Stretching zero-point energy of dibromodichloromethane

Consider the 4 bonds of dibromodichloromethane (SMILES ClC(Cl)(Br)Br), leaving out all other motion: 1 and 2 are C–Br (1.967 Å, a = 1.65 Å⁻¹); 3 and 4 are C–Cl (1.779 Å, a = 1.78 Å⁻¹). With Δrᵢ a bond's extension and aᵢ its Morse parameter, let xᵢ = aᵢΔrᵢ ∈ ℝ, pᵢ = −i∂/∂xᵢ and yᵢ = 1 − exp(−xᵢ). Wilson's kinetic matrix and B3LYP/def2-SVP force constants, rounded and without couplings under 0.4%, give symmetric matrices g and f. In cm⁻¹, H = p·gp + y·fy, with

p·gp = 4.406(p₁² + p₂²) + 5.978(p₃² + p₄²) − 2.505p₁p₂ − 2.745(p₁p₃ + p₁p₄ + p₂p₃ + p₂p₄) − 3.041p₃p₄,
y·fy = 20970(y₁² + y₂²) + 23620(y₃² + y₄²) + 6088y₁y₂ + 6559(y₁y₃ + y₁y₄ + y₂y₃ + y₂y₄) + 7111y₃y₄.

Bound its lowest eigenvalue E. All claims are about this model, not about experiment.

Bounds, including any figure marked "at least", are rounded outwards (lower ones down, upper ones up); within lower bounds, ε and d·η/2 are rounded up, and the bonds' energies down. The percentages below come from the printed numbers.

Uncoupled, each bond would be a Morse oscillator with energy √(gᵢᵢfᵢᵢ) − gᵢᵢ/4, in all 2·302.862 + 2·374.272 = 1354.268. Since |2gᵢⱼpᵢpⱼ| ≤ ε(gᵢᵢpᵢ² + gⱼⱼpⱼ²) for ε = |gᵢⱼ|/√(gᵢᵢgⱼⱼ), and likewise for f, paying for the cross terms leaves the shares (0.179, 0.179, 0.209, 0.209) of the gᵢᵢ and (0.558, 0.558, 0.553, 0.553) of the fᵢᵢ. So E ≥ 2·95.86 + 2·127.43 = 446.58, and with one quantum in bond 1 the next level is at least 637.14.

Completing a square with any vector field F(x) gives p·gp ≥ div F − F·g⁻¹F. Take F = N(y − η) for a matrix N with diagonal d, so that div F = Σdᵢ(1 − yᵢ), and put η = f⁻¹d/2. What remains is a quadratic form, and

E ≥ tr N − d·η/2 whenever f − Nᵀg⁻¹N ⪰ 0.

For N = diag(153.5, 153.5, 208.8, 208.8) that matrix has the pivots 10800, 10000, 7140, 40.8, and E ≥ 724.6 − 1.04. The choice N = √(gf) makes the matrix vanish. Its trace is half the sum of the harmonic frequencies 349.3, 637.0, 722.1, 775.8, which before their rounding is at least 1242.05. It has d = (271.97, 271.97, 349.05, 349.05) and η = (0.00418, 0.00418, 0.00541, 0.00541), whose unrounded values give d·η/2 ≤ 3.03. A rounded version that passes the test exactly is N = [271.97, −46.51, −50.32, −50.32; −46.51, 271.97, −50.32, −50.32; −34.24, −34.24, 349.05, −38.83; −34.24, −34.24, −38.83, 349.05], which gives 1239.01.

From above, take the product of exp(−bᵢ(1 − mᵢ)xᵢ + bᵢyᵢ), with b = (68.99, 68.99, 62.86, 62.86) and means ⟨y⟩ = m = (0.00475, 0.00475, 0.00577, 0.00577). Its energy is 676.13 (kinetic) + 676.10 (variances) + 3.61 (m·fm). Ritz's method multiplies it by polynomials in y. Each distance below is to the best opposite bound, 1239.02 or 1239.43, relative to the anharmonic correction 3.03.

method | bound | distance | time
N diagonal | ≥ 723.56 | 17000% | 30 ms
N full (16 entries) | ≥ 1239.02 | 14% | 2 ms
degree 0 (1 function) | ≤ 1355.9 | 3860% | 20 ms
degree 2 (15 functions) | ≤ 1264.2 | 831% | 30 ms
degree 4 (70 functions) | ≤ 1245.8 | 224% | 30 ms
degree 6 (210 functions) | ≤ 1241.2 | 72% | 40 ms
degree 8 (495 functions) | ≤ 1239.94 | 30% | 40 ms
degree 12 (1820 functions) | ≤ 1239.46 | 15% | 70 ms
degree 16 (4845 functions) | ≤ 1239.43 | 14% | 200 ms

Temple's inequality cannot start, since 637.14 is 602 below the trial energy. So 1239.02 ≤ E ≤ 1239.43 for dibromodichloromethane, and the uncoupled value is too high by at least 110.

Forcing some entries of N to zero, and maximizing its trace again, shows what the 3 kinds of pair with the largest |NᵢⱼNⱼᵢ| are worth; the loss is the fall in the lower bound. Couplings are relative to the geometric mean of the diagonal, and the correlation of the y's is the Ritz state's.

pairs | bonds | in g | in f | correlation | loss
(1,2) | C–Br, C–Br | −0.284 | 0.145 | −0.229 | 76
(1,3) (1,4) (2,3) (2,4) | C–Br, C–Cl | −0.267 | 0.147 | −0.208 | 170
(3,4) | C–Cl, C–Cl | −0.254 | 0.151 | −0.197 | 63

Gaps and ratios use the printed bounds unless stated. Intermediate decimals and uncertified values are each rounded from full precision. The final lower bound is that of the full N, kept to eight decimals. The rounded N that is printed proves less.